Lower bounds from spin-reflection positivity for a 14-site piece of the square lattice in the attractive Hubbard model

The sites, with one orbital each, lie on a square grid:

 1   2
 3   4   5   6   7
 8   9  10  11  12
    13  14

The 19 nearest-neighbour bonds are 1–2, 3–4–5–6–7, 8–9–10–11–12, 13–14, 1–3, 2–4, 3–8, 4–9, 5–10, 6–11, 7–12, 9–13 and 10–14. The Hamiltonian is H = −t Σ hᵢⱼ + U Σ nᵢ↑nᵢ↓, where hᵢⱼ = Σσ (c†ᵢσ cⱼσ + h.c.) hops along a bond. Here t = 1 and U = −3, so energies are in units of t.

E(N) is the lowest energy of this finite lattice model with N electrons. We certify E(4) and its even neighbours.

Bounds are rounded outwards (lower ones down, upper ones up), unless marked ≈. Differences and percentages come from the printed numbers.

Every multiplet of 4 electrons has a state with two of each spin. Its amplitudes form a 91×91 matrix W, indexed by the up and down occupations a and b. H acts as L(W) = TW + WT + D∘W, where T is the one-body operator for two spinless fermions, ∘ multiplies entries and D(a, b) = −3a·b. So D is minus a Gram matrix.

Replacing a Hermitian W by |W| can't raise that term and changes no other, so some lowest state has W₀ ⪰ 0 (Lieb). If W ≻ 0 and L(W) ⪰ eW, then E(4) tr(W₀W) = tr(W₀L(W)) ≥ e tr(W₀W). This matrix form of Barta's bound needs only 91×91 factorizations for 8,281 amplitudes. The one-electron levels are ±3.002, ±2.230, ±1.756, ±1.026, ±0.783, ±0.463 and ±0.229. W = 1 has L(W) = 2T − 6, so the lowest two give e ≈ 2×(−5.232) − 6 = −16.464. The best determinant found gives −11.55344 and a converged Lanczos vector −12.17207. Errors below are measured from the latter, as shares of the correlation energy between the two, 0.61863.

The matrix exp(−βT) is a number-projected BCS state, and multiplying its entries by exp(−gD), a Gutzwiller factor, keeps it positive. With tr W² = 1 and δ = 10⁻⁷ added to the diagonal, the largest e and the Rayleigh quotient bracket E(4) (a dash is below −100):

β | g = 0 | g = 0.05 | g = 0.1 | g = 0.2 | g = 0.3
0.3 | [−13.6, −10.2] | [−13.9, −9.8] | [−14.1, −9.5] | [−14.5, −8.8] | [−14.9, −8.1]
0.5 | [−22.2, −11.23] | [−13.02, −11.0] | [−13.3, −10.8] | [−13.7, −10.1] | [−14.1, −9.3]
0.7 | [−67, −11.59] | [−17.8, −11.60] | [−12.77, −11.49] | [−13.17, −10.9] | [−13.6, −10.1]
1.5 | [–, −11.64] | [−34, −11.87] | [−18.1, −12.01] | [−12.88, −11.96] | [−12.87, −11.47]
3 | [–, −11.54] | [−44, −11.77] | [−27, −11.95] | [−18.7, −12.04] | [−16.3, −11.72]
10 | [–, −11.48] | [−77, −11.71] | [−68, −11.88] | [−63, −11.99] | [−62, −11.71]

The best lower bound here, at β = 0.7 and g = 0.1, errs by 97%, and the best upper bound, at β = 3 and g = 0.2, by 21%. The latter state's own lower bound is worse than that of W = 1. Lanczos vectors grown from W = 1 needn't be positive, so δ is tuned for their lower bounds.

steps | least eigenvalue of W | δ | E(4) ≥ | error | E(4) ≤ | error
4 | −0.03 | 0.1 | −13.30 | 182% | −11.363 | 131%
8 | −0.006 | 0.1 | −13.34 | 189% | −12.107 | 11%
12 | −7×10⁻⁴ | 0.01 | −12.89 | 116% | −12.1676 | 0.72%
16 | 10⁻⁴ | 0.003 | −12.30 | 21% | −12.17179 | 0.045%
24 | 2×10⁻⁴ | 3×10⁻⁴ | −12.203 | 5.0% | −12.17206 | 0.0016%

After 71 Lanczos steps, W's eigenvalues begin 0.895, 0.251, 0.168, 0.158 and 0.132. With δ = 10⁻⁷ it proves −12.17208 ≤ E(4) ≤ −12.17207, in 0.04 s. Other sectors go the same way.

N | size of W | free electrons | E(N) ≥ | E(N) ≤ | E(N) − E(N − 2)
2 | 14 | −6.004 | −6.6157 | −6.6156 | –
4 | 91 | −10.464 | −12.1721 | −12.1720 | [−5.5565, −5.5563]
6 | 364 | −13.976 | −17.1461 | −17.1460 | [−4.9741, −4.9739]
8 | 1001 | −16.028 | −21.2423 | −21.2422 | [−4.0963, −4.0961]

So at N = 4 the next pair costs 0.5822 to 0.5826 more than the last, against 0.948 for free electrons.